Four particles on a line with contact forces, of masses 1, 3, 1 and 9

In the 1D continuum (ħ = 1), four particles with masses 1, 3, 1 and 9 have
H = p₁²/2 + p₂²/6 + p₃²/2 + p₄²/18 − 2δ(x₁₂) − 2δ(x₁₃) − 3δ(x₁₄) − δ(x₂₃) − δ(x₂₄) − δ(x₃₄).
E is the bottom of the spectrum at zero total momentum, with no exchange symmetry imposed. Here xᵢⱼ = xᵢ − xⱼ.

Final and intermediate bounds are rounded outwards (lower ones down, upper ones up). Percentage gaps come from the printed bounds.

1. Pairs. If the momentum k is conjugate to a separation x, the lowest level of ak² − gδ(x) is −g²/(4a). A sum of such terms is at least the sum of their minima, and repulsions can be dropped. If each particle splits its kinetic energy equally among its pairs, they get a = 2/9, 1/3, 5/27, 2/9, 2/27, 5/27, and E ≥ −(4/(2/9) + 4/(1/3) + 9/(5/27) + 1/(2/9) + 1/(2/27) + 1/(5/27))/4 = −25.5.

2. Local energy. The kinks of ψ = exp(−0.05(30|x₁₂| + 20|x₁₃| + 54|x₁₄| + 15|x₂₃| + 45|x₂₄| + 18|x₃₄|)) cancel every δ. With the particles in a given order, ψ decays along each gap at a rate that sums the coefficients across it. Let Q = Σ (change of rate at a particle)²/(its mass). With rates in units of 0.05, Hψ/ψ = −(1/800)Q. Up to symmetry the orders are
1234: rates 104, 134, 117; Q = 104² + 30²/3 + 17² + 117²/9 = 12926
1243: rates 104, 134, 53; Q = 104² + 30²/3 + 81²/9 + 53² = 14654
1324: rates 104, 117, 117; Q = 104² + 13² + 117²/9 = 12506
1342: rates 104, 117, 90; Q = 104² + 13² + 27²/9 + 90²/3 = 13766
1423: rates 104, 113, 53; Q = 104² + 9²/9 + 60²/3 + 53² = 14834
1432: rates 104, 113, 90; Q = 104² + 9²/9 + 23² + 90²/3 = 14054
2134: rates 90, 134, 117; Q = 90²/3 + 44² + 17² + 117²/9 = 6446
2143: rates 90, 134, 53; Q = 90²/3 + 44² + 81²/9 + 53² = 8174
2314: rates 90, 113, 117; Q = 90²/3 + 23² + 4² + 117²/9 = 4766
2413: rates 90, 117, 53; Q = 90²/3 + 27²/9 + 64² + 53² = 9686
3124: rates 53, 117, 117; Q = 53² + 64² + 117²/9 = 8426
3214: rates 53, 113, 117; Q = 53² + 60²/3 + 4² + 117²/9 = 5546
By Barta's inequality the worst order, 1423, gives E ≥ −(1/800)·14834 ≥ −18.55.

3. The same ψ as a trial state. An order's weight is its relative multiplicity (1 unless marked) over the product of its rates:
Σ weights = 1/1630512 + 1/738608 + 1/1423656 + 1/1095120 + 1/622856 + 1/1057680 + 1/1411020 + 1/639180 + 1/1189890 + 1/558090 + 1/725517 + 1/700713 ≤ 0.000013845,
Σ weights·Q = 12926/1630512 + 14654/738608 + 12506/1423656 + 13766/1095120 + 14834/622856 + 14054/1057680 + 6446/1411020 + 8174/639180 + 4766/1189890 + 9686/558090 + 8426/725517 + 5546/700713 ≥ 0.14447,
so E ≤ −(1/800)·0.14447/0.000013845 ≤ −13.04.

Result: −18.55 ≤ E ≤ −13.04. Relative to the trial state's total binding, 13.04, the gaps are 95.6% (equal shares) and 42.3% (local energy). Orders equivalent to 1423 hold 11.6% of ψ², and those equivalent to 2413, with the largest weight, hold 12.9%.

The same argument bounds each pair of fragments. Their largest Q add up to one of these values, each shown for one split:
234 and 1: 60²/3 + 27²/9 + 33² = 2370
134 and 2: 74² + 36²/9 + 38² = 7064
124 and 3: 84² + 9²/9 + 75²/3 = 8940
123 and 4: 50² + 15²/3 + 35² = 3800
34 and 12: 18² + 18²/9 + 30² + 30²/3 = 1560
24 and 13: 45²/3 + 45²/9 + 20² + 20² = 1700
23 and 14: 15²/3 + 15² + 54² + 54²/9 = 3540
So the break-up threshold is at least −(1/800)·8940 ≥ −11.18, and the cluster is bound by at least 1.86.

Second case. Four particles with masses 1, 3, 1 and 9 have
H = p₁²/2 + p₂²/6 + p₃²/2 + p₄²/18 − δ(x₁₂) − δ(x₁₃) − 2δ(x₁₄) − 4δ(x₂₃) − δ(x₂₄) − 2δ(x₃₄).

1. Pairs. If each particle splits its kinetic energy equally among its pairs, they get a = 2/9, 1/3, 5/27, 2/9, 2/27, 5/27, and E ≥ −(1/(2/9) + 1/(1/3) + 2·4/(5/27) + 16/(2/9) + 1/(2/27))/4 = −34.05.

2. Local energy. The kinks of ψ = exp(−0.05(15|x₁₂| + 10|x₁₃| + 36|x₁₄| + 60|x₂₃| + 45|x₂₄| + 36|x₃₄|)) cancel every δ. With rates in units of 0.05, Hψ/ψ = −(1/800)Q. Up to symmetry the orders are
1234: rates 61, 151, 117; Q = 61² + 90²/3 + 34² + 117²/9 = 9098
1243: rates 61, 151, 106; Q = 61² + 90²/3 + 45²/9 + 106² = 17882
1324: rates 61, 147, 117; Q = 61² + 86² + 30²/3 + 117²/9 = 12938
1342: rates 61, 147, 120; Q = 61² + 86² + 27²/9 + 120²/3 = 15998
1423: rates 61, 106, 106; Q = 61² + 45²/9 + 106² = 15182
1432: rates 61, 106, 120; Q = 61² + 45²/9 + 14² + 120²/3 = 8942
2134: rates 120, 151, 117; Q = 120²/3 + 31² + 34² + 117²/9 = 8438
2143: rates 120, 151, 106; Q = 120²/3 + 31² + 45²/9 + 106² = 17222
2314: rates 120, 106, 117; Q = 120²/3 + 14² + 11² + 117²/9 = 6638
2413: rates 120, 147, 106; Q = 120²/3 + 27²/9 + 41² + 106² = 17798
3124: rates 106, 147, 117; Q = 106² + 41² + 30²/3 + 117²/9 = 14738
3214: rates 106, 106, 117; Q = 106² + 11² + 117²/9 = 12878
By Barta's inequality the worst order, 1243, gives E ≥ −(1/800)·17882 ≥ −22.36.

3. The same ψ as a trial state.
Σ weights = 1/1077687 + 1/976366 + 1/1049139 + 1/1076040 + 1/685396 + 1/775920 + 1/2120040 + 1/1920720 + 1/1488240 + 1/1869840 + 1/1823094 + 1/1314612 ≤ 0.000010091,
Σ weights·Q = 9098/1077687 + 17882/976366 + 12938/1049139 + 15998/1076040 + 15182/685396 + 8942/775920 + 8438/2120040 + 17222/1920720 + 6638/1488240 + 17798/1869840 + 14738/1823094 + 12878/1314612 ≥ 0.13243,
so E ≤ −(1/800)·0.13243/0.000010091 ≤ −16.40.

Result: −22.36 ≤ E ≤ −16.40. Relative to the trial state's total binding, 16.40, the gaps are 108% (equal shares) and 36.3% (local energy). Orders equivalent to 1243 hold 10.2% of ψ², and those equivalent to 1423, with the largest weight, hold 14.5%.

The same argument bounds each pair of fragments. Their largest Q add up to one of these values, each shown for one split:
234 and 1: 105²/3 + 9²/9 + 96² = 12900
134 and 2: 46² + 46² = 4232
124 and 3: 51² + 9²/9 + 60²/3 = 3810
123 and 4: 75²/3 + 5² + 70² = 6800
34 and 12: 36² + 36²/9 + 15² + 15²/3 = 1740
24 and 13: 45²/3 + 45²/9 + 10² + 10² = 1100
23 and 14: 60²/3 + 60² + 36² + 36²/9 = 6240
So the break-up threshold is at least −(1/800)·12900 ≥ −16.13, and the cluster is bound by at least 0.27.